Heat-bath dynamics of the paths of a 3-state Markov chain

A doubly infinite sequence of the letters a, b, c is a stationary Markov chain, whose transition matrix is [[1,1,2], [3,1,0], [1,2,1]]/4. At rate 1 each site is redrawn given all the others. Bound the generator's gap Δ in equilibrium.

All bounds are rounded outwards (lower ones down, upper ones up). The percentage width comes from the printed bounds, as does the percentage after “at least”, which is rounded down.

Minus the generator is H = Σhᵢ, with projectors hᵢ = 1 − (conditional average over site i). In each context, with a dot for that site, the odds of a:b:c are
1:3:2 in a·a
1:1:4 in a·b
1:0:1 in a·c
1:1:0 in b·a
3:1:0 in b·b
1:6:1 in c·a
1:2:2 in c·b
2:0:1 in c·c
Elsewhere its value is forced.
The moves connect all fillings of 2 or more sites, so only constants are invariant.

Path coupling gives Δ ≥ κ if a one-site difference between two copies always heals faster, by κ, than it spreads. The same update rule extends to forbidden configurations, so the copies may pass through those. The difference heals at rate 1, and spreads at the total variation by which it shifts a neighbour's law. When the site beyond is a, b, c, that is:
difference | left | right | worst total
a/b | 1/3, 1/4, 7/20 | 1/3, 2/3, 1/2 | 61/60
a/c | 1/2, 1/2, 3/4 | 1/4, 4/15, 1/6 | 61/60
b/c | 1/3, 1/4, 7/15 | 3/8, 11/20, 1/3 | 61/60
So κ = 1 − 61/60 = −1/60, which fails.

On 2 free sites (in parentheses) between fixed ones, the slowest blocks of H are
b(aa,ab,ac,ba,bb)b: [[16,−2,−8,−6,0], [−2,13,−8,0,−3], [−2,−2,4,0,0], [−6,0,0,9,−3], [0,−9,0,−9,18]]/12, characteristic polynomial x(x − 1)(x − 2)(16x² − 32x + 11), eigenvalues 0, (4 − √5)/4, 1, (4 + √5)/4, 2
c(aa,ab,ac,ba,bb,ca,cb,cc)b: [[205,−20,−80,−90,0,−15,0,0], [−20,196,−80,0,−48,0,−48,0], [−20,−20,80,0,0,0,0,−40], [−15,0,0,60,−30,−15,0,0], [0,−24,0,−90,162,0,−48,0], [−15,0,0,−90,0,201,−48,−48], [0,−24,0,0,−48,−24,144,−48], [0,0,−80,0,0,−24,−48,152]]/120, characteristic polynomial x(x − 2)³(1800x⁴ − 7200x³ + 9937x² − 5474x + 969), eigenvalues 0, 0.337, 0.799, 1.20, 1.66, …
c(aa,ac,ba,ca,cc)c: [[33,−12,−18,−3,0], [−12,20,0,0,−8], [−3,0,6,−3,0], [−3,0,−18,29,−8], [0,−16,0,−16,32]]/24, eigenvalues 0, 5/12, 1, 19/12, 2

A short certificate, checked exactly, is M = 0.52{h₁,h₂} + 0.48{h₂,h₃} + {h₁,h₃} + ΣᵢΣ_P aᵢ(P) Pᵢ ≥ 0, where h = ΣP, with one projector P for each context:
context | a₁, a₂, a₃ | 1 − Σa
a·a | 0.35, 0.15, 0.33 | 0.17
a·b | 0.05, 0.48, 0.3 | 0.17
a·c | 0.05, 0.4, 0.38 | 0.17
b·a | 0.3, 0.45, 0.08 | 0.17
b·b | 0.2, 0.4, 0.23 | 0.17
c·a | 0.35, 0.5, −0.02 | 0.17
c·b | 0.18, 0.45, 0.2 | 0.17
c·c | 0.2, 0.5, 0.13 | 0.17
The anticommutators have total weight 1 at each distance up to 2, as in H², and farther terms commute and have products ≥ 0. So the translates of M add up to at most H² − 0.17H, and Δ ≥ 0.17.

The transfer matrix on a, b, c is [[1,1,2], [3,1,0], [1,2,1]]/4. From (x − 1)(8x² + 2x + 1) = 0 its top eigenvalue is 1, with left vector (9, 7, 6) and right (1, 1, 1). So P(aa) = 9/88, P(ab) = 9/88, P(ac) = 9/44, P(ba) = 21/88, P(bb) = 7/88, P(ca) = 3/44, P(cb) = 3/22, P(cc) = 3/44.

Upper bounds. A test function Σₓe^(ikx)uₓ gives Δ ≤ f/S, its Dirichlet form over its variance, per site. Below, [w] is 1 where the string w occurs and 0 elsewhere. For u = [a] at k = 2π/3, f sums probability × rate × |change|² over one direction of each move that contributes: a(b→a) 9/88 × 1/6 × 1; a(c→a)a 9/176 × 1/6 × 1; a(c→a)b 9/88 × 1/6 × 1; a(c→a)c 9/176 × 1/2 × 1; b(b→a)a 21/352 × 1/2 × 1; b(b→a)b 7/352 × 3/4 × 1; c(b→a)a 9/88 × 1/8 × 1; c(b→a)b 3/88 × 1/5 × 1; c(c→a)a 3/176 × 1/8 × 1; c(c→a)b 3/88 × 1/5 × 1; c(c→a)c 3/176 × 2/3 × 1. S is the Fourier sum of the covariances at all distances. The best few distinct bounds from each length of string, with k the best multiple of π/2 or π/3 for each u:
u | mean | covariance at distance 0, 1, … | k | S | f | Δ ≤
[a] | 9/22 | 117/484, −63/968, −27/1936 | 2π/3 | 657/1892 | 269/1760 | 0.441
[b] | 7/22 | 105/484, −21/968, −21/968 | 2π/3 | 525/1892 | 1059/7040 | 0.543
[a] − [b] | 1/11 | 87/121, −81/484, −93/1936 | 2π/3 | 477/473 | 3281/7040 | 0.463
[a] − [c] | 3/22 | 321/484, −117/968, −51/968 | 2π/3 | 1701/1892 | 3071/7040 | 0.486
[ba] | 21/88 | 1407/7744, −441/7744, −189/15488 | 2π/3 | 8295/30272 | 237/1408 | 43/70
[cb] | 3/22 | 57/484, −9/484, −9/484 | π/2 | 33/212 | 177/1760 | 0.647
[acb] | 9/88 | 711/7744, −81/7744, −81/7744 | 2π/3 | 0.1326 | 613/7040 | 0.657
[cba] | 9/88 | 711/7744, −81/7744, −81/7744 | 2π/3 | 0.1326 | 603/7040 | 0.646
Optimizing u on 2, 3, 4, 5, 6 sites (5, 13, 34, 89, 233 parameters, 0.3 s) gives Δ ≤ 0.3073, 0.3014, 0.3003, 0.3002, 0.3002 at k = 5π/8.

Lower bounds. Let εₘ be the least nonzero level of m consecutive terms with the worst fixed boundary. Terms more than 1 apart commute, so their products are ≥ 0, and ‖h‖ ≤ 1. Squaring the block and adding its translates, as Knabe did, then gives Δ ≥ (mεₘ − 1)/(m − 1). Gosset and Mozgunov's weights j(m + 1 − j) on the terms give (28/27)(ε₆ − 3/28) at m = 6. More flexibly, a semidefinite program makes Σᵢⱼhᵢhⱼ/(m − |i − j|) − γΣhᵢ/m + Y⊗1 − 1⊗Y ≥ 0 on the block, where Y acts on the excited states of m − 1 terms, within each class of strings that they connect. Over all translates Y cancels and only distant products are missing, so H² ≥ γH and Δ ≥ γ.
m | largest matrix | εₘ ≥ | that boundary | Knabe | Gosset–Mozgunov | unknowns in Y | γ | seconds
2 | 8 | 0.3374 | c…b | none | none | 16 | 0.178 | 0.05
3 | 21 | 0.3323 | c…b | none | 0.0448 | 155 | 0.278 | 0.09
4 | 55 | 0.3360 | a…b | 0.114 | 0.161 | 1180 | 0.2960 | 0.7
5 | 144 | 0.3158 | c…b | 0.144 | 0.189 | 8394 | 0.2984 | 97
6 | 377 | 0.3138 | c…b | 0.176 | 0.214 | – | not run | 0.4

What mattered at m = 4. Each version of that inequality is limited by a worst block state (uncertified), whose products at distance 0, 1, … add up to about the best γ, in units of its energy. With Y = 0 it has 3, 26, 47, 24% of its energy on successive terms, whereas Y forces equal shares.
version | % of its energy in the leading contexts | products by distance | γ
Y = 0 | a·b: 24, b·a: 16, c·b: 15, c·a: 13, the rest: 32 | 1.000, −0.890, 0.009, 0.0004 | 0.119
no products beyond distance 1 | a·b: 22, c·a: 18, c·b: 17, b·a: 14, the rest: 29 | 1.000, −0.782 | 0.217
full | a·b: 18, b·a: 15, a·a: 15, c·a: 15, the rest: 37 | 1.000, −0.726, 0.018, 0.004 | 0.2960

So 0.2984 ≤ Δ ≤ 0.3002, a width of 0.60% of the upper bound. The level ε₆ exceeds Δ by at least 4.5%.